Cutting a C₁₃H₁₃ cation with one hexagon into fragments: lower bounds in the Hubbard model

The neutral parent is C₁₃H₁₃, with the SMILES [CH2]C1=C(C(=C)C=C)C(=C)C=CC1=C. Its 13 carbons, numbered in that order, have one π orbital each, and the 13 bonds are 1–2–3–4–5, 6–7, 8–9, 10–11–12–13, 2–12, 3–8, 4–6 and 8–10. The Hamiltonian is H = −t Σ hᵢⱼ + U Σ nᵢ↑nᵢ↓, where hᵢⱼ = Σσ (c†ᵢσ cⱼσ + h.c.) hops along a bond. Here t = 1 and U = 4, so energies are in units of t.

We bound E₀, the lowest energy of this finite lattice model with 12 π electrons, using interacting pieces of at most six atoms.

Bounds are rounded outwards (lower ones down, upper ones up, after a tiny safety margin that can shift even round values), unless marked “about”. Gaps and percentages come from the printed numbers.

From above, the best determinant found, which breaks spin symmetry with |n↑ − n↓| up to 0.88, gives −6.849 and a matrix-product state of bond dimension 200 gives E₀ ≤ −8.504, with a hopping energy of −12.6. For a lower bound, put xᵢ = nᵢ − 1 and qᵢ = xᵢ²/2. Since Σxᵢ = −1, the on-site terms equal 4Σqᵢ − 2, and any multiple μ(Σxᵢ + 1) can be subtracted. If H is cut into pieces, E₀ is at least the sum of their lowest eigenvalues, each taken over all electron numbers N and spins S (Anderson's bound).

Start with the bonds. Each term is shared equally among those of the 13 pieces that contain it. Here μ = −1.8, which leaves a constant of −0.2. Like pieces share a row.

piece | how many | N, S | energy ≥
−h₁₂ + 4q₁ + (4/3)q₂ + 1.8x₁ + 0.6x₂ | 4 | 2, 0 | −1.160
−h₂₃ + (4/3)(q₂ + q₃) + 0.6(x₂ + x₃) | 4 | 2, 0 | −1.442
−h₄₆ + (4/3)q₄ + 2q₆ + 0.6x₄ + 0.9x₆ | 3 | 2, 0 | −1.343
−h₆₇ + 2q₆ + 4q₇ + 0.9x₆ + 1.8x₇ | 1 | 2, 0 | −1.042
−h₁₀,₁₁ + 2(q₁₀ + q₁₁) + 0.9(x₁₀ + x₁₁) | 1 | 2, 0 | −1.237

So E₀ ≥ −0.2 − 4×1.160 − 4×1.442 − 3×1.343 − 1.042 − 1.237 = −16.916. The pieces' ground states disagree: ⟨q₆⟩ is 0.111 in {6, 7} but 0.156 in {4, 6} (the trial state has 0.104). Moving a little of a term to the piece where it contributes the higher energy raises the sum.

The next table tunes the shares, then adds a free-electron piece that spans the whole graph (its minimum is −Σ|one-electron levels|), and then lets overlapping pieces trade terms Sᵢ·Sⱼ, xᵢxⱼ and longer hops that cancel in the sum. Each entry has its own tuned μ. A piece that lies inside a larger one is dropped. A linking piece is a bond that those rings miss, with its neighbours if that makes at most six.

pieces | how many | atoms in each | equal | tuned | free piece | trades | gap/hopping energy | seconds
bonds | 13 | 2 | −16.781 | −16.588 | −12.762 | −12.762 | 34% | 3.1
stars (an atom and its neighbours) | 8 | 3–4 | −10.501 | −9.633 | −9.633 | −9.596 | 8.7% | 5.2
connected triples | 18 | 3 | −12.053 | −11.283 | −10.932 | −10.842 | 19% | 8.1
hexagons with linking pieces | 6 | 4–6 | −10.392 | −9.346 | −9.346 | −9.191 | 5.5% | 21
connected sets of four | 28 | 4 | −11.917 | −9.539 | −9.539 | −9.400 | 7.1% | 37
bonds with all their neighbours | 8 | 4–6 | −10.235 | −9.132 | −9.132 | −9.004 | 4.0% | 56

For the bonds with all their neighbours, the three steps remove 64%, 0% and 7% of the equal shares' gap. Without the free piece, the tuned bonds do worse than simply dropping U, which gives about −15.76.

Here is a whole certificate on the bonds with all their neighbours, with the shares from the column “tuned” rounded. Here μ = −1.04, which leaves a constant of −0.96. A piece's slack is its mean in the trial state less its bound.

piece | copies | N, S | energy ≥ | slack
−0.67h₁₂ − 0.78h₂₃ − 0.32h₂,₁₂ − 0.33h₃₄ − 0.31h₃₈ + 2.66q₁ + 2.47q₂ + 2.15q₃ + 0.33q₄ + 0.28q₈ + 0.19q₁₂ + 0.69x₁ + 0.66x₂ + 0.56x₃ + 0.09x₄ + 0.07x₈ + 0.06x₁₂ | 1 | 5, 1/2 | −1.555 | 0.208
−0.33h₁₂ − 0.21h₂₃ − 0.32h₂,₁₂ − 0.14h₁₁,₁₂ − 0.24h₁₂,₁₃ + 1.34q₁ + 1.19q₂ + 0.2q₃ + 0.17q₁₁ + 0.96q₁₂ + 0.95q₁₃ + 0.35x₁ + 0.31x₂ + 0.06x₃ + 0.05x₁₁ + 0.26x₁₂ + 0.27x₁₃ | 1 | 5, 1/2 | −0.760 | 0.052
−0.01(h₂₃ + h₃₄ + h₃₈ + h₄₅) + 0.01(q₂ + q₈) + 0.04(q₃ + q₄ + q₅) + 0.01(x₃ + x₄ + x₅) | 1 | 5, 1/2 | −0.030 | 0.009
0.01(q₃ + q₈ + q₉) | 1 | 3, 1/2 or 3, 3/2 | −0.001 | 0.005
−0.36h₂,₁₂ − 0.52h₁₀,₁₁ − 0.86h₁₁,₁₂ − 0.76h₁₂,₁₃ + 0.33q₂ + 0.74q₁₀ + 3.19q₁₁ + 2.85q₁₂ + 3.05q₁₃ + 0.07x₂ + 0.35x₁₀ + 0.61x₁₁ + 0.72x₁₂ + 0.77x₁₃ | 1 | 4, 0 | −1.575 | 0.133
−0.66h₃₄ − 0.99h₄₅ − (h₄₆ + h₆₇) + 0.83q₃ + 3.63q₄ + 3.96q₅ + 4(q₆ + q₇) + 0.22x₃ + 0.94x₄ + 1.03x₅ + 1.04(x₆ + x₇) | 1 | 4, 0 | −2.284 | 0.076
−0.68h₃₈ − (h₈₉ + h₈,₁₀) − 0.48h₁₀,₁₁ + 0.77q₃ + 3.7q₈ + 3.99q₉ + 3.25q₁₀ + 0.63q₁₁ + 0.19x₃ + 0.97x₈ + 1.04x₉ + 0.69x₁₀ + 0.38x₁₁ | 1 | 4, 0 | −1.985 | 0.161
0.01(q₁₀ + q₁₁) | 1 | 2, 0 or 2, 1 | −0.001 | 0.003

So E₀ ≥ −0.96 − 1.555 − 0.760 − 0.030 − 0.001 − 1.575 − 2.284 − 1.985 − 0.001 = −9.151. The slacks add up to 0.647, which is this certificate's gap, and 32% of that lies in the piece on {1, 2, 3, 4, 8, 12}. The best entry in the table of all the cuts gives −9.004 ≤ E₀ ≤ −8.504.